Concavity in a coupling for atoms coupled to cavities on a graph of six sites and twelve bonds

The bonds ⟨ij⟩ are 1–2, 1–3, 1–4, 2–3, 2–4, 2–5, 2–6, 3–4, 3–5, 3–6, 4–5, 4–6. N bosonic excitations hop by −Σ t(bᵢ†bⱼ + bⱼ†bᵢ). On sites 1, 5 and 6 a two-level atom holds at most one, at energy δ, and elsewhere a cavity holds any number, at energy 0. Bound the lowest eigenvalue E(δ) over the whole range given, and at its midpoint the ground-state mean O of dH/dδ, which is the number of excited atoms.
  (a) N = 3; t = 2; −4 ≤ δ ≤ −2
  (b) N = 3; t = 1; −10 ≤ δ ≤ −6
  (c) N = 3; t = 1; −11 ≤ δ ≤ −5

Bounds are rounded outwards (lower ones down, upper ones up). Percentages come from the rounded numbers as printed.

(a) Use the symmetric wavefunction ψ of the N positions, labelled by the sites' occupations. A hop from a site with n bosons then carries a factor n. No off-diagonal element is positive, so by Perron–Frobenius some ground state is nonnegative and has every symmetry. Up to the site permutations (1 5 6), (1 5), (2 3) and (2 4), the amplitudes (with their weights) are ψ₁ on 120000 (27), ψ₂ on 111000 (54), ψ₃ on 110010 (54), ψ₄ on 100011 (6), ψ₅ on 030000 (3), ψ₆ on 021000 (18), ψ₇ on 011100 (6). The weight w counts the configurations that share an amplitude, times N!/Π nᵢ!. H is symmetric for the squared norm Σ wψ², and ⟨H⟩ = Σ wψ(Hψ)/Σ wψ². On the amplitudes, H acts as
  (Hψ)₁ = δψ₁ − 8ψ₂ − 8ψ₃ − 2ψ₅ − 4ψ₆
  (Hψ)₂ = −4ψ₁ + (−4 + δ)ψ₂ − 8ψ₃ − 4ψ₆ − 2ψ₇
  (Hψ)₃ = −4ψ₁ − 8ψ₂ + (−4 + 2δ)ψ₃ − 2ψ₄
  (Hψ)₄ = −18ψ₃ + 3δψ₄
  (Hψ)₅ = −18ψ₁ − 12ψ₆
  (Hψ)₆ = −6ψ₁ − 12ψ₂ − 2ψ₅ − 6ψ₆ − 4ψ₇
  (Hψ)₇ = −18ψ₂ − 12ψ₆

For any positive ψ, the lowest level is a weighted average of the entry-by-entry ratios Hψ/ψ, as the overlap of ψ with that nonnegative ground state shows. So the least ratio is a lower bound (Barta). Barta's bound at the two ends:
  at δ = −4, ψ = (49, 49, 47, 57, 59, 59, 59) gives Hψ = (−1318, −1318, −1266, −1530, −1590, −1590, −1590) and E ≥ −1590/59 ≥ −26.95
  at δ = −2, ψ = (43, 43, 35, 34, 60, 60, 60) gives Hψ = (−1070, −1070, −864, −834, −1494, −1494, −1494) and E ≥ −249/10 = −24.9
A minimum of linear functions is concave, so in between E lies above the chord through these bounds: E ≥ −22.85 + 1.025δ.

The trial state (9, 9, 8, 9, 12, 12, 12) gives
  E ≤ [−50544 − 101088 − 68256 − 7776 − 11016 − 66096 − 22032 + (2187 + 4374 + 6912 + 1458)δ]/(2187 + 4374 + 3456 + 486 + 432 + 2592 + 864) = (−326808 + 14931δ)/14391,
so −25.925 ≤ E(−3) ≤ −25.82. The midpoint's ground state is a trial state at both ends, so E(midpoint ± s) ≤ E(midpoint) ± sO. Thus (−24.9 + 25.82) ≤ O ≤ (−25.82 + 26.95), or 0.920 ≤ O ≤ 1.130. Numerically (uncertified) E(−3) ≈ −25.826 and O ≈ 1.036, so the range is 20% of |O|.

(b) Now
  (Hψ)₁ = δψ₁ − 4ψ₂ − 4ψ₃ − ψ₅ − 2ψ₆
  (Hψ)₂ = −2ψ₁ + (−2 + δ)ψ₂ − 4ψ₃ − 2ψ₆ − ψ₇
  (Hψ)₃ = −2ψ₁ − 4ψ₂ + (−2 + 2δ)ψ₃ − ψ₄
  (Hψ)₄ = −9ψ₃ + 3δψ₄
  (Hψ)₅ = −9ψ₁ − 6ψ₆
  (Hψ)₆ = −3ψ₁ − 6ψ₂ − ψ₅ − 3ψ₆ − 2ψ₇
  (Hψ)₇ = −9ψ₂ − 6ψ₆

Barta's bound at the two ends:
  at δ = −10, ψ = (2, 2, 7, 52, 1, 1, 1) gives Hψ = (−59, −59, −218, −1623, −24, −24, −24) and E ≥ −1623/52 ≥ −31.22
  at δ = −6, ψ = (8, 8, 17, 60, 5, 5, 5) gives Hψ = (−163, −163, −346, −1233, −102, −102, −102) and E ≥ −20.55
The chord gives E ≥ −4.545 + 2.6675δ.

The trial state (1, 1, 3, 15, 0, 0, 0) gives
  E ≤ [−432 − 864 − 4374 − 2430 + (27 + 54 + 972 + 4050)δ]/(27 + 54 + 486 + 1350) = (−8100 + 5103δ)/1917,
so −25.885 ≤ E(−8) ≤ −25.52. The ends then give (−20.55 + 25.52)/2 ≤ O ≤ (−25.52 + 31.22)/2, or 2.485 ≤ O ≤ 2.850. Numerically E(−8) ≈ −25.598 and O ≈ 2.712, so the range is 13% of |O|.

(c) Now
  (Hψ)₁ = δψ₁ − 4ψ₂ − 4ψ₃ − ψ₅ − 2ψ₆
  (Hψ)₂ = −2ψ₁ + (−2 + δ)ψ₂ − 4ψ₃ − 2ψ₆ − ψ₇
  (Hψ)₃ = −2ψ₁ − 4ψ₂ + (−2 + 2δ)ψ₃ − ψ₄
  (Hψ)₄ = −9ψ₃ + 3δψ₄
  (Hψ)₅ = −9ψ₁ − 6ψ₆
  (Hψ)₆ = −3ψ₁ − 6ψ₂ − ψ₅ − 3ψ₆ − 2ψ₇
  (Hψ)₇ = −9ψ₂ − 6ψ₆

Barta's bound at the two ends:
  at δ = −11, ψ = (1, 1, 4, 34, 1, 1, 1) gives Hψ = (−34, −34, −136, −1158, −15, −15, −15) and E ≥ −579/17 ≥ −34.06
  at δ = −5, ψ = (8, 8, 14, 39, 6, 6, 6) gives Hψ = (−146, −146, −255, −711, −108, −108, −108) and E ≥ −73/4 = −18.25
The chord gives E ≥ −5.075 + 2.635δ.

The trial state (1, 1, 3, 15, 0, 0, 0) gives
  E ≤ [−432 − 864 − 4374 − 2430 + (27 + 54 + 972 + 4050)δ]/(27 + 54 + 486 + 1350) = (−8100 + 5103δ)/1917,
so −26.155 ≤ E(−8) ≤ −25.52. The ends then give (−18.25 + 25.52)/3 ≤ O ≤ (−25.52 + 34.06)/3, or 2.423 ≤ O ≤ 2.847. Numerically E(−8) ≈ −25.598 and O ≈ 2.712, so the range is 16% of |O|.